Anticommutation bounds for the XY model on a chain of three edge-sharing tetrahedra

With Pauli matrices X, Y, Z on 8 sites, H is the sum of
3XᵢXⱼ − YᵢYⱼ on i–j = 1–2, 1–3, 1–4, 2–3, 2–4, 3–4, 3–5, 3–6, 4–5, 4–6, 5–6, 5–7, 5–8, 6–7, 6–8, 7–8
Bound its lowest eigenvalue E₀.

Bounds, including those on the stars' eigenvalues, are rounded outwards (lower ones down, upper ones up). Percentages come from the printed bounds.

The 32 terms alone give E₀ ≥ −16×3 − 16×1 = −64. If strings P anticommute in pairs, (Σ cP)² = Σ c². Split H into such groups, and add up their minima:
  3X₁X₂ − Y₂Y₃ ≥ −√10
  −Y₁Y₂ + 3X₁X₄ ≥ −√10
  3X₁X₃ − Y₁Y₄ ≥ −√10
  −Y₁Y₃ + 3X₃X₄ ≥ −√10
  3X₂X₃ − Y₃Y₄ ≥ −√10
  3X₂X₄ − Y₄Y₆ ≥ −√10
  −Y₂Y₄ + 3X₄X₅ ≥ −√10
  3X₃X₅ − Y₅Y₇ ≥ −√10
  −Y₃Y₅ + 3X₅X₆ ≥ −√10
  3X₃X₆ − Y₆Y₇ ≥ −√10
  −Y₃Y₆ + 3X₆X₈ ≥ −√10
  −Y₄Y₅ + 3X₅X₇ ≥ −√10
  3X₄X₆ − Y₆Y₈ ≥ −√10
  −Y₅Y₆ + 3X₆X₇ ≥ −√10
  3X₅X₈ − Y₇Y₈ ≥ −√10
  −Y₅Y₈ + 3X₇X₈ ≥ −√10
So E₀ ≥ −16×√10 ≥ −50.597.

Or split H into stars, each with half of each of one site's bonds. Their lowest eigenvalues are at least −4.646 for {1,2,7,8} and −7.608 for {3,4,5,6}, so E₀ ≥ −49.016.

From above, take a stabilizer state with X₁X₃ = X₁X₄ = X₂X₃ = X₃X₅ = X₃X₆ = X₅X₇ = X₅X₈ = −1. Then X₂X₄ = X₁X₃·X₁X₄·X₂X₃ = −1, X₄X₅ = X₁X₃·X₁X₄·X₃X₅ = −1, X₄X₆ = X₁X₃·X₁X₄·X₃X₆ = −1, X₆X₇ = X₃X₅·X₃X₆·X₅X₇ = −1, X₆X₈ = X₃X₅·X₃X₆·X₅X₈ = −1, X₁X₂ = X₁X₃·X₂X₃ = +1 (frustrated), X₃X₄ = X₁X₃·X₁X₄ = +1 (frustrated), X₅X₆ = X₃X₅·X₃X₆ = +1 (frustrated) and X₇X₈ = X₅X₇·X₅X₈ = +1 (frustrated). The other 16 terms average 0, as each anticommutes with one of these (Y₁Y₂ with X₁X₃, Y₁Y₃ with X₁X₄, Y₁Y₄ with X₁X₃, Y₂Y₃ with X₁X₃, Y₂Y₄ with X₁X₄, Y₃Y₄ with X₁X₃, Y₃Y₅ with X₁X₃, Y₃Y₆ with X₁X₃, …). So E₀ ≤ −12×3 + 4×3 = −24.

Diagonalization certifies −25.61834 ≤ E₀ ≤ −25.61833. Relative to that upper bound, the groups are 97.5% off, the stars 91% and the stabilizer state 6.3%. A moment bound minimizes ⟨H⟩ requiring only ⟨O†O⟩ ≥ 0, for O in the span of 1 and:
  the 24 single Paulis (18 moments after symmetry): E₀ ≥ −40.001, 56% off
  the 32 terms, knowing only which anticommute (Lovász): E₀ ≥ −50.597, 97.5% off
  the terms, with their true products (49 moments): E₀ ≥ −27.328, 6.7% off
  + all strings on a site or bond (135 moments, 0.1 s): E₀ ≥ −25.929, 1.2% off
  + products of touching terms (194 moments, 1 s): E₀ ≥ −25.6184, <0.001% off
  + products of any two terms (385 moments, 14 s): E₀ ≥ −25.6184, <0.001% off

Uncertified means of each type of term:
term | Lovász | last relaxation | a ground state
XX | −0.949 | −0.430 | −0.430
YY | 0.316 | 0.310 | 0.310